Certified correlations of the spin-½ XYZ chain with a field along z

Each site n ∈ ℤ has a spin Sₙ of length ½ (ħ = 1), and

H = Σₙ [−SˣₙSˣₙ₊₁ − 0.25 SʸₙSʸₙ₊₁ − 0.4 SᶻₙSᶻₙ₊₁ − 0.5 Sᶻₙ].

Bound the mean of O = SʸₙSʸₙ₊₁, averaged over n, in every ground state, and then other correlations.

Bounds are rounded outwards (lower ones down, upper ones up). Widths come from the printed bounds.

The spectrum of O runs from −0.25 to 0.25. A matrix-product state of bond dimension χ = 16 has energy at most U = −0.37848 per site. A ground state of H is a trial state for H + tΣₙO, so if that operator's energy is at least L(t), then t⟨O⟩ ≥ L(t) − U.

For t = 0.5, that operator is the sum of the translates of

K = −0.4 Sˣ₁Sˣ₂ − 0.2 Sˣ₂Sˣ₃ − 0.4 Sˣ₃Sˣ₄ + 0.05 Sʸ₁Sʸ₂ + 0.15 Sʸ₂Sʸ₃ + 0.05 Sʸ₃Sʸ₄ + 0.05 Sᶻ₁Sᶻ₂ − 0.5 Sᶻ₂Sᶻ₃ + 0.05 Sᶻ₃Sᶻ₄ − 0.05 Sᶻ₁ − 0.2 Sᶻ₂ − 0.2 Sᶻ₃ − 0.05 Sᶻ₄.

The sectors of K begin at −0.42103 for even parity under Π(−1)^(s − m) and −0.401 for odd. So ⟨O⟩ ≥ (−0.422 + 0.37848)/0.5 ≥ −0.088.

For t = −0.5, take

K = −Sˣ₁Sˣ₂ − 0.75 Sʸ₁Sʸ₂ − 0.4 Sᶻ₁Sᶻ₂ − 0.25 Sᶻ₁ − 0.25 Sᶻ₂.

The sectors of K begin at −(8 + 5√17)/80 ≈ −0.358 for even parity and −0.3375 for odd. So ⟨O⟩ ≤ (−0.358 + 0.37848)/(−0.5) ≤ −0.040.

Averaged over translations, any state's density matrix on S₁…S₇ has equal marginals on its first and last six spins. Minimizing the energy over all such matrices, at round values of t picked with hindsight from the optimization below, gives:

t | L(t) | ⟨O⟩
−0.5 | −0.356 | ≤ −0.044
−0.2 | −0.3680 | ≤ −0.052
−0.1 | −0.3733 | ≤ −0.051
0.1 | −0.3855 | ≥ −0.071
0.2 | −0.3923 | ≥ −0.070
0.5 | −0.416 | ≥ −0.076

With t optimized for each side, and shown rounded, the interval closes as follows. Each row rests on separate certificates, which are not printed. Widths are fractions of the operator's spectral range.

cluster | L(0) | best t (lower, upper) | ⟨O⟩ | width | time
S₁S₂ | −0.413 | 1.3, −0.56 | −0.225 to −0.042 | 37% | 0.04 s
S₁S₂S₃ | −0.390 | 0.79, −0.54 | −0.093 to −0.042 | 10% | 0.05 s
S₁…S₄ | −0.3831 | 0.43, −0.44 | −0.085 to −0.043 | 8.4% | 0.07 s
S₁…S₅ | −0.3807 | 0.30, −0.29 | −0.077 to −0.046 | 6.2% | 0.09 s
S₁…S₆ | −0.3796 | 0.21, −0.20 | −0.072 to −0.049 | 4.6% | 0.2 s
S₁…S₇ | −0.37907 | 0.15, −0.14 | −0.069 to −0.052 | 3.4% | 2 s

Without any U, S₁…S₇ allows −0.25 to 0.25; with U = −0.354 (χ = 1), −0.110 to 0.001.

The same method bounds other means. The last two columns, from the density matrix that gives L(0) and from the trial state, are uncertified.

operator | spectral range | proved on S₁…S₇ | width | at L(0) | trial state
SˣₙSˣₙ₊₁ | 0.5 | 0.071 to 0.099 | 5.6% | 0.085 | 0.081
SʸₙSʸₙ₊₁ | 0.5 | −0.069 to −0.052 | 3.4% | −0.061 | −0.061
SᶻₙSᶻₙ₊₁ | 0.5 | 0.206 to 0.228 | 4.4% | 0.218 | 0.221
Sᶻₙ | 1 | 0.425 to 0.460 | 3.5% | 0.444 | 0.449
SˣₙSˣₙ₊₂ | 0.5 | 0.034 to 0.069 | 7.0% | 0.051 | 0.043
SᶻₙSᶻₙ₊₂ | 0.5 | 0.186 to 0.214 | 5.6% | 0.201 | 0.204
SʸₙSʸₙ₊₂ | 0.5 | −0.023 to −0.005 | 3.6% | −0.014 | −0.014
SˣₙSˣₙ₊₃ | 0.5 | 0.019 to 0.059 | 8.0% | 0.038 | 0.025
SᶻₙSᶻₙ₊₃ | 0.5 | 0.183 to 0.213 | 6.0% | 0.199 | 0.202

These averages over n have consequences. The term −0.25 SʸₙSʸₙ₊₁ has a positive mean energy, at least 0.013.